Counting the bound states of the well (e^(−r) − e^(−2r))/r

In the continuum in three dimensions, H = −∇² + V(r) (ħ = 1, mass ½), with V(r) = −150(e^(−r) − e^(−2r))/r. For E = 0, −10 and −35, limit the number N(ℓ) of levels below E with angular momentum ℓ, and the total Σ(2ℓ + 1)N(ℓ).

Limits and their constants are rounded outwards to the digits shown (lower ones down, upper ones up), before being turned into whole counts. The tables' limits and the percentages come from the printed numbers.

In t = ln r, N(ℓ) counts the levels of −d²/dt² − q below −λ², where λ = ℓ + ½ and q = r²(E − V). At E = 0, q = 150r(1 − e^(−r))e^(−r), which peaks at r ≈ 1.4. As q ≤ 39.06 ≤ 6.5², only ℓ ≤ 5 can count (Hardy). Each nodal interval needs its own share of ∫q₊^p dt, where q₊ = max(q, 0) (Bargmann for p = 1, otherwise Glaser–Martin–Grosse–Thirring):
∫q₊ dt = 75, times 1/2, gives N ≤ 37.50/λ
∫q₊² dt = 8125/4 ≈ 2031.3, times 3/16, gives N ≤ 380.9/λ³
∫q₊⁴ dt ≈ 2168900, times 945/8192, gives N ≤ 250200/λ⁷
∫√q₊ dt ≈ 17.618, times 2/π, gives N ≤ 11.22, as V is monotonic (Calogero–Cohn)
Solvable wells in t, with y ∝ r^b, give both limits. Pöschl and Teller's c + Ay/(1 + y)² has ⌈(√(A + b²/4) − 2√(λ² − c))/b − ½⌉ levels. A negative count means none. Interval arithmetic proves:
(a) Aimed at ℓ = 4, y = r/1.4 allows q ≥ −91.58 + 520y/(1 + y)², so N ≥ ⌈22.308 − 2√(λ² + 91.58)⌉.
(b) Aimed at ℓ = 0, y = (r/1.2)² allows q ≥ −3.55 + 156y/(1 + y)², so N ≥ ⌈5.764 − √(λ² + 3.55)⌉.
(c) Aimed at ℓ = 4, y = (r/1.4)² allows q ≤ 3.47 + 144y/(1 + y)², so N ≤ ⌈5.521 − √(λ² − 3.47)⌉ for λ² > 3.47.
(d) Aimed at ℓ = 0, y = (r/1.2)² allows q ≤ 0.03 + 188y/(1 + y)², so N ≤ ⌈6.374 − √(λ² − 0.03)⌉.
The table has the three integral limits that depend on λ, which are to be rounded down, and the lettered ones, which are to be rounded up. Then come the range that all the limits prove, Calogero and Cohn's included, and the true N from a validated node count.
ℓ | p=1 | p=2 | p=4 | (a) | (b) | (c) | (d) | proved | N
0 | 75.0 | 3050 | 32100000 | 3.14 | 3.81 | none | 5.91 | 4–6 | 5
1 | 25.0 | 113 | 14700 | 2.93 | 3.35 | none | 4.89 | 4–5 | 5
2 | 15.0 | 24.4 | 410 | 2.52 | 2.63 | 3.86 | 3.89 | 3–4 | 4
3 | 10.8 | 8.89 | 38.9 | 1.92 | 1.78 | 2.56 | 2.88 | 2–3 | 3
4 | 8.34 | 4.18 | 6.70 | 1.15 | 0.88 | 1.43 | 1.88 | 2 | 2
5 | 6.82 | 2.29 | 1.65 | 0.23 | −0.05 | 0.35 | 0.88 | 1 | 1
The total, 90, is bracketed by 4 + 12 + 15 + 14 + 18 + 11 = 74 and 6 + 15 + 20 + 21 + 18 + 11 = 91. For ℓ ≤ 5, Bargmann alone allows 433, and all the integrals 202. Numerically, as λ rises from ½, N drops at λ ≈ 1.5616, 2.7041, 3.7739, 4.7951 and 5.7807. These have Σλ ≈ 18.6154 and Σλ³ ≈ 380.754, which are 50% and 99.96% of their Lieb–Thirring limits, 37.50 and 380.9.

At E = −10, q = 10r(−r + 15e^(−r) − 15e^(−2r)), which peaks at r ≈ 1.0 and vanishes at 1.90. As q ≤ 24.89 ≤ 5.5², only ℓ ≤ 4 can count. The integrals are about 36.193, 629.73, 275100 and 10.632, so N ≤ 18.10/λ, 118.1/λ³, 31735/λ⁷ and 6.77.
Morse's c + A(2y − y²) has ⌈(√A − √(λ² − c))/|b| − ½⌉ levels.
(a) Aimed at ℓ = 3, y = r allows q ≥ −12.4 + 37(2y − y²), so N ≥ ⌈5.582 − √(λ² + 12.4)⌉.
(b) Aimed at ℓ = 0, y = r^(3/2) allows q ≥ −0.38 + 25(2y − y²), so N ≥ ⌈17/6 − 2√(λ² + 0.38)/3⌉.
(c) Aimed at ℓ = 3, y = (r/0.93)³ allows q ≤ 6.27 + 80y/(1 + y)², so N ≤ ⌈2.524 − 2√(λ² − 6.27)/3⌉ for λ² > 6.27.
(d) Aimed at ℓ = 0, y = (r/0.89)² allows q ≤ 0.01 + 104y/(1 + y)², so N ≤ ⌈4.624 − √(λ² − 0.01)⌉.
ℓ | p=1 | p=2 | p=4 | (a) | (b) | (c) | (d) | proved | N
0 | 36.2 | 945 | 4070000 | 2.02 | 2.30 | none | 4.14 | 3–5 | 3
1 | 12.1 | 34.993 | 1860 | 1.75 | 1.75 | none | 3.13 | 2–4 | 3
2 | 7.24 | 7.56 | 51.995 | 1.26 | 1.11 | none | 2.13 | 2–3 | 2
3 | 5.18 | 2.76 | 4.94 | 0.61 | 0.46 | 0.90 | 1.13 | 1 | 1
4 | 4.03 | 1.30 | 0.85 | −0.14 | −0.20 | 0.04 | 0.13 | 0 | 0
The total, 29, is bracketed by 3 + 6 + 10 + 7 = 26 and 5 + 12 + 15 + 7 = 39.

At E = −35, q = 5r(−7r + 30e^(−r) − 30e^(−2r)), which peaks at r ≈ 0.60 and vanishes at 0.998. As q ≤ 9.69 ≤ 3.5², only ℓ ≤ 2 can count. The integrals are about 12.4684, 83.072, 5443.2 and 6.0073, so N ≤ 6.235/λ, 15.58/λ³, 628.0/λ⁷ and 3.83.
(a) Aimed at ℓ = 0, y = (r/0.6)^(3/2) allows q ≥ −0.44 + 10(2y − y²), so N ≥ ⌈1.608 − 2√(λ² + 0.44)/3⌉.
(b) Aimed at ℓ = 2, y = (r/0.57)³ allows q ≤ 2.14 + 30.8y/(1 + y)², so N ≤ ⌈1.417 − 2√(λ² − 2.14)/3⌉ for λ² > 2.14.
(c) Aimed at ℓ = 0, y = (r/0.49)^(5/2) allows q ≤ 0.17 + 44y/(1 + y)², so N ≤ ⌈2.200 − 4√(λ² − 0.17)/5⌉.
ℓ | p=1 | p=2 | p=4 | (a) | (b) | (c) | proved | N
0 | 12.5 | 125 | 80400 | 1.05 | none | 1.98 | 2 | 2
1 | 4.16 | 4.62 | 36.8 | 0.51 | 1.20 | 1.05 | 1–2 | 1
2 | 2.50 | 0.998 | 1.03 | −0.12 | 0.07 | 0.23 | 0 | 0
The total, 5, is bracketed by 2 + 3 = 5 and 2 + 6 = 8.